Which of these steps are valid? Checking proposed lower bounds for the ⁴P energy of S¹³⁺

In S¹³⁺, N = 3 electrons move around a fixed nucleus of charge Z = 16. In atomic units their nonrelativistic Hamiltonian is H = Σ h_i + Σ 1/r_ij, with h = −½∇² − Z/r and the second sum over the 3 pairs. We bound E, the lowest energy with total spin S = 3/2, orbital angular momentum L = 1 and even parity, in the continuum and not just in a basis set. H conserves those and the z components of S and L, so we fix them all. States and levels of H always mean those of this sector. Working is shown rounded, but the final bounds have been verified in interval arithmetic from the exact integrals. Bounds on E are rounded outwards, and other bounds may be too. Some working uses unrounded values, so its last digits may not match, and a number printed as zero may only be small.

Shells and pairs
The levels of h are −Z²/2n², which is −128 for the K shell (1s) and −32 for the L shell (2s and 2p). Call everything orthogonal to them external, or X. There h ≥ −Z²/18 = −14.22. All the spins are parallel, so the K shell holds at most one electron. The lowest occupation of the shells is KL², with a one-electron energy of −(3/4)Z² = −192. Its only ⁴P term comes from the configuration 1s 2p². Call it Φ. Here are the hydrogenic pair states, with the mean number of pairs that Φ has in each.
pair | number | ⟨r₁₂⟩ | ⟨1/r₁₂⟩
1s2s ³S | 0 | 0.3913 | 3.007
1s2p ³P° | 2 | 0.3363 | 3.612
2p² ³P | 1 | 0.4512 | 2.625

The upper bound
Summed over the pairs, the repulsion is 2·3.612 + 2.625 = 9.85, so the hydrogenic state has the energy −182.15. With Z − q in place of Z in its orbitals, it has −(3/4)(Z² − q²) + 0.6155(Z − q). That is least at q = 0.410, and gives E ≤ −182.27. Hydrogenic orbitals with the separate charges 15.9 for 1s and 14.9 for 2p give E ≤ −182.43.

A valid lower bound to start from
Bazley's inequality says that 1/r₁₂ ≥ Π(Π r₁₂ Π)⁻¹Π for any projector Π on pair states. For each pair we may choose Π according to where the other electrons are, since that commutes with everything that acts on the pair. Take Π to project on the KL or LL pair states, whichever makes the number of K electrons 1, and Π = 0 if neither does. The resulting Hamiltonian conserves the occupation of the shells. With one K electron, each pair within the K and L shells keeps a repulsion of 1/⟨r₁₂⟩. All other pairs keep nothing.

Φ keeps a repulsion of 2·2.973 + 2.216 = 8.16, which gives an energy of −183.84. Each other occupation that occurs in the sector has a floor under its energy.
occupation | one-electron energy ≥ | lowest term | repulsion kept | floor
KLX | −174.22 | 1s 2s ³S | 2.56 | −171.67
KX² | −156.44 | – | 0 | −156.44
Of the remaining occupations that symmetry doesn't rule out, L³ has the lowest floor, −96.00.
So −183.84 ≤ E ≤ −182.43. Here, as exercises, are some proposals for other steps that a proof might take. We set them knowing the answers, and any of them may be wrong on purpose. An operator inequality has to hold in every state, so one test function can refute it, but only an argument can confirm it.

Proposal 1
Turn a pair term into a one-electron term. If there are n L electrons, the number of pairs among them is at least 2n − 2.5.
Check: There are n(n − 1)/2 pairs. In Φ that is 1, against 1.5. Completing the square for any real n would need the constant 2.5²/2 = 3.125. But n is a whole number, and 2n − n(n − 1)/2 is then at most 3, which it reaches at n = 2. So the step is false.

Proposal 2
Use Temple's inequality, E ≥ μ − σ²/(β − μ), where μ and σ² are the mean and variance of H in Φ. For the second level β, take μ plus the one-electron energy needed to reach KLX.
Check: Here μ = −182.15 and σ² = 12.4. With β = −164.37, the formula gives −182.85. The inequality needs β to be above μ, and no higher than the true second level. This β assumes that an excited state has as much repulsion as Φ. But the matrix of H on Φ and the hydrogenic 1s 2p 3p states of the same term has a second eigenvalue of −167.21, and the true second level can only be lower. So the step is false. What we have proved is that H is at least −171.67 on the sector's states orthogonal to Φ, so by the min-max principle its second level is at least that. With that β, Temple's inequality gives E ≥ −183.34.

Proposal 3
Use the screened 2p orbitals of charge 14.9, with projector p, in place of the hydrogenic ones. For l = 1, bound the one-electron operator by h ≥ −31.849p − 20(1 − p).
Check: In the screened orbital itself ⟨h⟩ = −31.849, so no harm shows there. But h couples it to other orbitals. Its squared overlap with the true 2p is [4·14.9·16/30.9²]⁵ = 0.99368. In the true orbital the left side is −32.000, and the right side is −31.849·0.99368 − 20·0.00632 = −31.774. So the step is false. To find a valid coefficient, note that h + 20 has one negative level with l = 1, and that the next level of h is −14.22. So the mean of its inverse in the screened orbital is at most G = −0.99368/12.00 + 0.00632/5.78 = −0.08171. Since that is negative, h + 20 ≥ p/G. Any coefficient of p up to −20 + 1/G = −32.238 is therefore valid.

Proposal 4
Let each K electron screen the others like a point charge of 0.7. That is, for a pair with exactly one electron in the 1s orbital, take the mean of 1/r₁₂ to be at least 0.7 times the other electron's mean of 1/r.
Check: An L electron has ⟨1/r⟩ = Z/4. So the KL pairs of Φ would need a repulsion of at least 5.60, and have 2·3.612 = 7.22. So it holds in Φ. But it is false as an inequality, since an electron close to the nucleus has any large 1/r, while the potential of the 1s cloud never exceeds 16.

Proposal 5
Keep part of the repulsion in all the other pair states too. With ψ = 2p² ³P, V = 1/r₁₂ and Q = 1 − |ψ⟩⟨ψ|, use V ≥ 2|ψ⟩⟨ψ| + 0.3QVQ.
Check: Bazley's loss Δ = 2.625 − 1/0.4512 = 0.409 is a Schur complement: it is what the coupling QVψ costs when all of QVQ is there to resist it. With only 0.7 of QVQ left, the cost is Δ/0.7 = 0.584, and it is reached by f = [1 + c(r₁₂ − ⟨r₁₂⟩)]ψ with c = 1/(0.7⟨r₁₂⟩) = 3.17. So ψ can keep up to 2.041, and the step is valid.

Proposal 6
Sharpen Bazley's inequality for the KL and LL pairs of Φ, by letting a pair that leaves its shells attract with strength κ = 9.7. Those pairs now lose Δ = 1.69 of their repulsion, and the parts of ψ/r₁₂ that leave their shells have a total squared norm of σ² = 8.79. The Schur complement cuts the loss to 1/(1/Δ + κ/σ²) = 0.589. Since −171.67 − κ is still high enough, E ≥ −182.75.
Check: The inequality for each pair is right. But a state pays κ once for every pair whose removal leaves the same shells as removing one of those pairs from KL². The lowest floor after paying is that of KLX, which has two such pairs, and falls to −171.67 − 2·9.7 = −191.07. So the step is unproved, and that floor is all that it gives.